Three-index conditions on a few orbitals: FNS, (10e, 8o)

The model geometry is Cs, with these bond lengths in Å: N–F 1.38; N–S 1.56. Angle: S–N–F 113°. H is the Coulomb Hamiltonian of 10 electrons in the 8 natural orbitals of a ¹A′ CASSCF/cc-pVDZ solution, with 11 inner orbitals (10 a′, 1 a″) kept full. This finite model is defined by its integrals in double precision, and its lower bounds say nothing about the continuum.

Orbitals (Cs labels; main atomic weights):
1 (a″): F 2pπ
2 (a′): nonbonding; S 3p 50%, N 2s 42%
3 (a′): σ(N–S); N 2p 58%, S 3p 37%
4 (a′): σ(N–F); F 2p 63%, N 2p 34%
5 (a″): π(N–S); S 3p 53%, N 2p 44%
6 (a″): π*(N–S); N 2p 50%, S 3p 45%
7 (a′): σ*(N–F); N 2p 49%, F 2p 30%
8 (a′): σ*(N–S); S 3p 45%, N 2p 29%

The determinant Φ with occupations |22222000⟩ lies at −551.2723 hartree. E is H's lowest singlet eigenvalue, in millihartree (mEh) from there, and −E will be called the correlation energy. On which orbitals must T1 and T2′ be imposed to mend the DQG lower bound?

Energy bounds are rounded outwards (lower ones down, upper ones up). The gaps and percentages that follow come from the printed numbers.

⟨H⟩ is linear in the one- and two-electron density matrices (the moments), so its minimum under conditions that every state obeys is a lower bound, here certified in interval arithmetic. The minimizing moments are called the optimum. With annihilators a, occupations n = a†a and their total N, ⟨B†B⟩ ≥ 0 for any linear combination B of monomials aa (D), a†a† (Q) or a†a (G). For aaa (T1) or a†aa (T2), the three-electron terms cancel in ⟨B†B + BB†⟩ ≥ 0. T2′ is ⟨B†B + CC†⟩ ≥ 0, where C is of type a†aa and B adds single annihilators to it. The moments are spin-invariant, and obey the sum rules ⟨X(N − 10)⟩ = ⟨XS_z⟩ = 0 for X = 1 or a†a.

Full CI (606 ¹A′ functions) gives a state Ψ with the leading weights |22222000⟩ 0.900, |22220200⟩ 0.039, |22202020⟩ 0.018, |22121101⟩ 0.014, |12212110⟩ 0.0079, |22022002⟩ 0.0054 and occupations 1.989, 1.987, 1.968, 1.950, 1.898, 0.119, 0.057, 0.033. Ψ proves E ≤ −138.033 and is numerically exact, so a lower bound's gap to that is its own slack. DQG gives E ≥ −150.01 in 0.2 s, a gap of 11.977 mEh, or 8.7% of the correlation energy.

Restricted to k orbitals, T1 and T2′ are matrices with one row for each operator, or k(2k² − k + 1) spin-adapted rows. The DQG optimum, with (uncertified) occupations 1.985, 1.980, 1.962, 1.944, 1.885, 0.145, 0.060, 0.039, violates them by over 10⁻⁵ on 4 of the 28 pairs, 33 of the 56 triples and 65 of the 70 quadruples of orbitals. An eigenvalue is the least value of a condition's mean square over B with coefficients of norm 1. Each line below adds the conditions on one of the most violated sets to DQG, or on all sets of a size at once, as separate matrices.
orbitals | rows | lowest eigenvalue | E ≥ | DQG gap closed
{5,8} | 14 | −0.0013 | −150.00 | 0.1%
{2,6} | 14 | −0.00095 | −150.00 | 0.1%
{4,7,8} | 48 | −0.0040 | −149.69 | 2.7%
{2,3,6} | 48 | −0.0030 | −149.96 | 0.4%
{3,7,8} | 48 | −0.0029 | −149.85 | 1.3%
{3,4,7,8} | 116 | −0.0063 | −148.79 | 10%
{3,5,6,8} | 116 | −0.0059 | −149.21 | 6.7%
{2,4,7,8} | 116 | −0.0050 | −149.23 | 6.5%
{4,5,7,8} | 116 | −0.0040 | −149.67 | 2.8%
all pairs | 392 | – | −149.95 | 0.5%
all triples | 2688 | – | −149.23 | 6.5%
all quadruples | 8120 | – | −147.03 | 25%

Now grow the best of those quadruples, 3 [σ(N–S)], 4 [σ(N–F)], 7 [σ*(N–F)] and 8 [σ*(N–S)], by adding each time the orbital that exposes the lowest eigenvalue. The DQG optimum violates T1 on the set. Take B₁ = a₇↑a₃↓a₃↑ and B₂ = a₈↑a₄↓a₃↑ (braces are anticommutators).
rounded mean of | Ψ | DQG
{B₁†, B₁} = n₃↑n₃↓n₇↑ + (1−n₃↑)(1−n₃↓)(1−n₇↑) = 1 − n₃↑ − n₃↓ − n₇↑ + n₃↑n₃↓ + n₃↑n₇↑ + n₃↓n₇↑ | 0.0328 | 0.0296
{B₂†, B₂} = n₃↑n₄↓n₈↑ + (1−n₃↑)(1−n₄↓)(1−n₈↑) | 0.0015 | 0.0001
{B₁†, B₂} = [n₃↑ + (1−n₃↑)]a†₃↓a†₇↑a₈↑a₄↓ = a†₃↓a†₇↑a₈↑a₄↓ | −0.0024 | −0.0057
In the last column the cross term's size exceeds the Cauchy–Schwarz limit √(0.0296×0.0001) = 0.0017. For B = B₁ + 4B₂, ⟨B†B + BB†⟩ = 0.0296 + 16×0.0001 − 8×0.0057 = −0.0144, against 0.0376 in Ψ.
The DQG optimum violates T2′ on the set. For B = a†₈↑a₇↑a₄↑, {B†, B} = n₄↑n₇↑(1−n₈↑) + (1−n₄↑)(1−n₇↑)n₈↑ = n₈↑ + n₄↑n₇↑ − n₄↑n₈↑ − n₇↑n₈↑ has the mean 0.0039 in Ψ, but −0.0011 in that optimum. With 116 rows on {3,4,7,8} (0.2 s), E ≥ −148.79: 10% of the DQG gap is closed.

Adding orbital 1, 2, 5 or 6 would expose an eigenvalue of −0.0017, −0.0051, −0.0029 or −0.0022, so 2 [nonbonding] is next. The previous optimum violates T1 on the enlarged set. Take B₁ = a₈↑a₄↑a₂↑ and B₂ = a₇↑a₄↑a₃↑.
rounded mean of | Ψ | optimum
{B₁†, B₁} = n₂↑n₄↑n₈↑ + (1−n₂↑)(1−n₄↑)(1−n₈↑) = 1 − n₂↑ − n₄↑ − n₈↑ + n₂↑n₄↑ + n₂↑n₈↑ + n₄↑n₈↑ | 0.0147 | 0.0176
{B₂†, B₂} = n₃↑n₄↑n₇↑ + (1−n₃↑)(1−n₄↑)(1−n₇↑) | 0.0032 | 0.0007
{B₁†, B₂} = [n₄↑ + (1−n₄↑)]a†₂↑a†₈↑a₇↑a₃↑ = a†₂↑a†₈↑a₇↑a₃↑ | 0.0050 | 0.0068
In the last column the cross term's size exceeds the Cauchy–Schwarz limit √(0.0176×0.0007) = 0.0035. For B = B₁ − 2B₂, ⟨B†B + BB†⟩ = 0.0176 + 4×0.0007 − 4×0.0068 = −0.0068, against 0.0075 in Ψ.
The previous optimum violates T2′ on the enlarged set. Take B₁ = a†₇↓a₈↓a₂↑ and B₂ = a†₂↓a₃↓a₂↑.
rounded mean of | Ψ | optimum
{B₁†, B₁} = n₂↑(1−n₇↓)n₈↓ + (1−n₂↑)n₇↓(1−n₈↓) = n₇↓ − n₂↑n₇↓ + n₂↑n₈↓ − n₇↓n₈↓ | 0.0155 | 0.0160
{B₂†, B₂} = n₂↑(1−n₂↓)n₃↓ + (1−n₂↑)n₂↓(1−n₃↓) | 0.0031 | 0.0018
{B₁†, B₂} = [n₂↑ + (1−n₂↑)]a†₂↓a†₈↓a₇↓a₃↓ = a†₂↓a†₈↓a₇↓a₃↓ | 0.0050 | 0.0068
In the last column the cross term's size exceeds the Cauchy–Schwarz limit √(0.0160×0.0018) = 0.0054. For B = B₁ − 2B₂, ⟨B†B + BB†⟩ = 0.0160 + 4×0.0018 − 4×0.0068 = −0.0040, against 0.0079 in Ψ. With 230 rows on {2,3,4,7,8} (0.6 s), E ≥ −146.37: 30% of the DQG gap is closed.

Adding orbital 1, 5 or 6 would expose an eigenvalue of −0.0021, −0.0055 or −0.0027, so 5 [π(N–S)] is next. The previous optimum violates T1 on the enlarged set. For B = a₈↑a₅↓a₃↑, {B†, B} = n₃↑n₅↓n₈↑ + (1−n₃↑)(1−n₅↓)(1−n₈↑) = 1 − n₃↑ − n₅↓ − n₈↑ + n₃↑n₅↓ + n₃↑n₈↑ + n₅↓n₈↑ has the mean 0.0017 in Ψ, but −0.0009 in that optimum.
The previous optimum violates T2′ on the enlarged set. Take B₁ = a†₅↓a₅↑a₃↑ and B₂ = a†₈↓a₈↑a₃↑.
rounded mean of | Ψ | optimum
{B₁†, B₁} = n₃↑n₅↑(1−n₅↓) + (1−n₃↑)(1−n₅↑)n₅↓ = n₅↓ + n₃↑n₅↑ − n₃↑n₅↓ − n₅↑n₅↓ | 0.0062 | 0.0056
{B₂†, B₂} = n₃↑n₈↑(1−n₈↓) + (1−n₃↑)(1−n₈↑)n₈↓ | 0.0016 | 0.0013
{B₁†, B₂} = [n₃↑ + (1−n₃↑)]a†₅↑a†₈↓a₈↑a₅↓ = a†₅↑a†₈↓a₈↑a₅↓ | 0.0019 | 0.0036
In the last column the cross term's size exceeds the Cauchy–Schwarz limit √(0.0056×0.0013) = 0.0027. For B = B₁ − 2B₂, ⟨B†B + BB†⟩ = 0.0056 + 4×0.0013 − 4×0.0036 = −0.0036, against 0.0050 in Ψ. With 402 rows on {2,3,4,5,7,8} (0.7 s), E ≥ −145.59: 37% of the DQG gap is closed.

Adding orbital 1 or 6 would expose an eigenvalue of −0.0019 or −0.0082, so 6 [π*(N–S)] is next. With 644 rows on {2,3,4,5,6,7,8} (1.6 s), E ≥ −142.00: 67% of the DQG gap is closed.

Orbital 1 [F 2pπ] comes last. With 968 rows on {1,2,3,4,5,6,7,8} (4.1 s), E ≥ −138.727: 94% of the DQG gap is closed, and 0.694 mEh (0.50% of the correlation energy) is left.

So 7 of the 8 orbitals, with 67% of the rows, bring 71% of what all 8 gain.